A sum of squares for the ionic Hubbard model on a star with four arms

The operator cᵢσ removes an electron of spin σ, with nᵢσ = c†ᵢσcᵢσ and nᵢ = nᵢ↑ + nᵢ↓. Summing over both spins, over all sites and over the bonds 1–2, 1–3, 1–4, 1–5, H = −Σ t(c†ᵢσcⱼσ + h.c.) + Σ U nᵢ↑nᵢ↓ + Σ ε nᵢ. There are N particles. Enclose the lowest eigenvalue E₀ for
  t = 3 on 1–2, 1–5 and 1 elsewhere; U = 1; ε = −1 on site 1 and 0 elsewhere; N = 5

Bounds are rounded outwards (lower ones down, upper ones up). Unless stated otherwise, percentages come from the rounded numbers as printed.

The aim is to write the energy as a constant plus squares A†A, whose means cannot be negative. H is unchanged by complex conjugation, ↑ ↔ ↓ and the site permutations (2 5) and (3 4). Average the ground state over the group that these generate, and write ≃ between operators that then have equal means. Then H ≃ −2n₁↑ − 24c†₁↑c₂↑ − 8c†₁↑c₃↑ + n₁↑n₁↓ + 2n₂↑n₂↓ + 2n₃↑n₃↓. Take
  A₁ = 4c₁↑ − 3c₂↑ − c₃↑ − c₄↑ − 3c₅↑
    A₁†A₁ = 16n₁↑ + 9n₂↑ + n₃↑ + n₄↑ + 9n₅↑ − (12c†₁↑c₂↑ + 4c†₁↑c₃↑ + 4c†₁↑c₄↑ + 12c†₁↑c₅↑ − 3c†₂↑c₃↑ − 3c†₂↑c₄↑ − 9c†₂↑c₅↑ − c†₃↑c₄↑ − 3c†₃↑c₅↑ − 3c†₄↑c₅↑ + h.c.) ≃ 16n₁↑ + 18n₂↑ + 2n₃↑ − 48c†₁↑c₂↑ − 16c†₁↑c₃↑ + 24c†₂↑c₃↑ + 18c†₂↑c₅↑ + 2c†₃↑c₄↑
  A₂ = 5c†₁↑ + 3c†₂↑ + c†₃↑ + c†₄↑ + 3c†₅↑
    A₂†A₂ = 45 − 25n₁↑ − 9n₂↑ − n₃↑ − n₄↑ − 9n₅↑ − (15c†₁↑c₂↑ + 5c†₁↑c₃↑ + 5c†₁↑c₄↑ + 15c†₁↑c₅↑ + 3c†₂↑c₃↑ + 3c†₂↑c₄↑ + 9c†₂↑c₅↑ + c†₃↑c₄↑ + 3c†₃↑c₅↑ + 3c†₄↑c₅↑ + h.c.) ≃ 45 − 25n₁↑ − 18n₂↑ − 2n₃↑ − 60c†₁↑c₂↑ − 20c†₁↑c₃↑ − 24c†₂↑c₃↑ − 18c†₂↑c₅↑ − 2c†₃↑c₄↑
Let W = 2A₁†A₁ + 2A₂†A₂, and compare it with the energy term by term:
operator | coefficient in W | in 9H
c†₁↑c₂↑ | 2·(−48) + 2·(−60) = −216 | −216
c†₁↑c₃↑ | 2·(−16) + 2·(−20) = −72 | −72
n₁↑n₁↓ | 0 | 9
n₂↑n₂↓ | 0 | 18
n₃↑n₃↓ | 0 | 18
n₁↑ | 2·16 + 2·(−25) = −18 | −18
n₂↑ | 2·18 + 2·(−18) = 0 | 0
c†₂↑c₃↑ | 2·24 + 2·(−24) = 0 | 0
c†₂↑c₅↑ | 2·18 + 2·(−18) = 0 | 0
n₃↑ | 2·2 + 2·(−2) = 0 | 0
c†₃↑c₄↑ | 2·2 + 2·(−2) = 0 | 0
1 | 2·45 = 90 | 0
So 9H ≃ W − 90 + 9n₁↑n₁↓ + 18n₂↑n₂↓ + 18n₃↑n₃↓. As ⟨W⟩ ≥ 0 and products of n's have means in [0, 1] and the other terms in [−½, ½], E₀ ≥ −10.

For an upper bound, take the product (unnormalized; a ket lists its sites' occupations 0, ↑, ↓ or 2, and its own creation operators stand in the order of those sites, ↑ before ↓):
  5|2↑0⟩ − 5|20↑⟩ − 3|↑20⟩ − 4|↑↑↓⟩ − 4|↑↓↑⟩ + 3|↑02⟩ + 7|↓↑↑⟩ − 4|02↑⟩ + 4|0↑2⟩ on sites 1, 2 and 5, with ⟨c†₁↑c₂↑⟩ = ⟨c†₁↓c₂↓⟩ = ⟨c†₁↑c₅↑⟩ = ⟨c†₁↓c₅↓⟩ = 63/181, ⟨n₁↑n₁↓⟩ = 50/181, ⟨n₂↑n₂↓⟩ = ⟨n₅↑n₅↓⟩ = 25/181, ⟨n₁↑⟩ = 100/181, ⟨n₁↓⟩ = 99/181
  |↑⟩ on site 3
  |↑⟩ on site 4
The blocks are created one after another. Between two of them, hopping has mean 0, and densities are independent. This gives −24·(63/181) = −1512/181 from the hopping, 50/181 + 2·(25/181) = 100/181 from the interaction and −100/181 − 99/181 = −199/181 from the site terms. So ⟨H⟩ = −1611/181 ≤ −8.9005.

Hence −10 ≤ E₀ ≤ −8.9005, a gap of 13% of the energy that the trial state gains by hopping (8.354). Numerically (uncertified) E₀ ≈ −9.3673, so the lower bound has 58% of the slack. Of the unrounded lower bound's slack in the ground state, in shares rounded to add up, the squares in turn hold 1%, 2%, and the leftover terms 97%.